Effective mass along ∇x from the ground state's density, in a body-centred tetragonal lattice with space group I4₁/amd

In the infinite continuum, H = −∇² + (∇²√ρ)/√ρ has ground state √ρ, where

ρ = 1 + 0.6 C₁
C₁ = cos 2x sin y sin z + cos x cos 2y cos z

The coordinates are the phases of the reciprocal basis vectors, in which ∇² = ∂x² + ∂y² + 1.5∂z². For small k along ∇x the lowest band is φ|k|². Bound φ = m/m*, which is also a mean-field condensate's superfluid fraction at this density.

Bounds are rounded outwards (lower ones down, upper ones up). Percentages come from the printed numbers.

For periodic u, the state √ρ exp(iκ(x + u)) has energy κ²J, where J = ⟨ρ|∇(x + u)|²⟩ is a mean over the cell. The best u is exact to order κ², so φ = min J. Subdividing the cell proves 0.15 ≤ ρ ≤ 1.85, so φ ≥ 0.15. By Cauchy–Schwarz, any conserved current also gives a lower bound. A uniform one gives φ ≥ 1/⟨1/ρ⟩ ≥ 0.88, and straight streamlines (Leggett) the mean of each line's harmonic mean, φ ≥ 0.89. At fixed x, ρ averages to 1, so no u(x) improves on φ ≤ 1.

Any u has a residual r = ∇·ρ∇(x + u), and correcting it would lower J by exactly ⟨r (−∇·ρ∇)⁻¹ r⟩. Replacing ρ there by its extremes puts the minimum between J − R/0.15 and J − R/1.85, where R = ⟨r (−∇²)⁻¹ r⟩. These 14 waves are needed, with −∇²f = tf:

wave | t | mean square
f₁ = sin 2x sin y sin z | 6.5 | 1/8
f₂ = sin x cos 2y cos z | 6.5 | 1/8
f₃ = sin 2x | 4 | 1/2
f₄ = sin x sin y sin 2z | 8 | 1/8
f₅ = sin 2x cos 2z | 10 | 1/4
f₆ = sin 4x | 16 | 1/2
f₇ = sin 3x sin y sin 2z | 16 | 1/8
f₈ = sin x sin 3y sin 2z | 16 | 1/8
f₉ = sin 4x cos 2y | 20 | 1/4
f₁₀ = sin 2x cos 4y | 20 | 1/4
f₁₁ = sin 4x cos 2z | 22 | 1/4
f₁₂ = sin 3x sin 3y sin 2z | 24 | 1/8
f₁₃ = sin 4x cos 2y cos 2z | 26 | 1/8
f₁₄ = sin 2x cos 4y cos 2z | 26 | 1/8

∇x·∇C₁ = −2 f₁ − f₂. So u = 0 has r = −1.2 f₁ − 0.6 f₂ and R = 1.2²×(1/8)/6.5 + 0.6²×(1/8)/6.5 ≈ 0.03462, giving 0.769 ≤ φ ≤ 0.982, which gains nothing from below. Next vary u in f₁ and f₂.

−∇·(C₁∇f₁) = −(1/2) f₄ + f₆ − f₇ + f₈ − (5/4) f₉ − (11/8) f₁₁ + (3/2) f₁₂ + (13/8) f₁₃
−∇·(C₁∇f₂) = (1/4) f₃ + (1/2) f₄ + (5/8) f₅ − f₇ − f₈ + (5/4) f₁₀ + (3/2) f₁₂ + (13/8) f₁₄

With coefficients c₁ and c₂, J = 1 + 0.3 c₁ + 0.15 c₂ + 0.8125 c₁² + 0.8125 c₂². Near its minimum, u = −0.18 f₁ − 0.09 f₂ has J ≈ 0.9654 and
r = −0.03 f₁ − 0.015 f₂ + 0.0135 f₃ − 0.027 f₄ + 0.03375 f₅ + 0.108 f₆ − 0.162 f₇ + 0.054 f₈ − 0.135 f₉ + 0.0675 f₁₀ − 0.1485 f₁₁ + 0.243 f₁₂ + 0.1755 f₁₃ + 0.08775 f₁₄.
Then R ≈ 0.00170 (its largest parts being 21% from f₆, 18% from f₁₂ and 15% from f₁₁), so 0.954 ≤ φ ≤ 0.965. The best u has the symmetry of ∇x·∇ρ, and all such waves up to a cutoff give:

symmetrized waves in u | J ≤ | φ ≥ | φ ≤ | width/(1 − φ) | time
4 with t ≤ 6.5 | 0.966 | 0.953 | 0.965 | 33% | 0.8 ms
9 with t ≤ 14 | 0.966 | 0.953 | 0.965 | 33% | 7 ms
21 with t ≤ 20 | 0.9644 | 0.9583 | 0.9639 | 15% | 1 ms
51 with t ≤ 38.5 | 0.96336 | 0.96284 | 0.96332 | 1.3% | 10 ms
113 with t ≤ 64 | 0.963269 | 0.963192 | 0.963263 | 0.19% | 12 ms
252 with t ≤ 110.5 | 0.9632529 | 0.9632468 | 0.9632524 | 0.015% | 19 ms
534 with t ≤ 184 | 0.96325149 | 0.96325096 | 0.96325145 | 0.0013% | 91 ms

So 1.03815052 ≤ m*/m ≤ 1.03815106. Second order in ρ − 1 gives 1 − 0.03462, which is provably too high, by about 5.8% of 1 − φ. Along ∇z, φ lies in [0.9780, 0.9781], so that direction is lighter.

Changing the modulation gives:

ρ | second order | certified φ
1 + 0.3 C₁ | 0.9913 | [0.9912, 0.9913]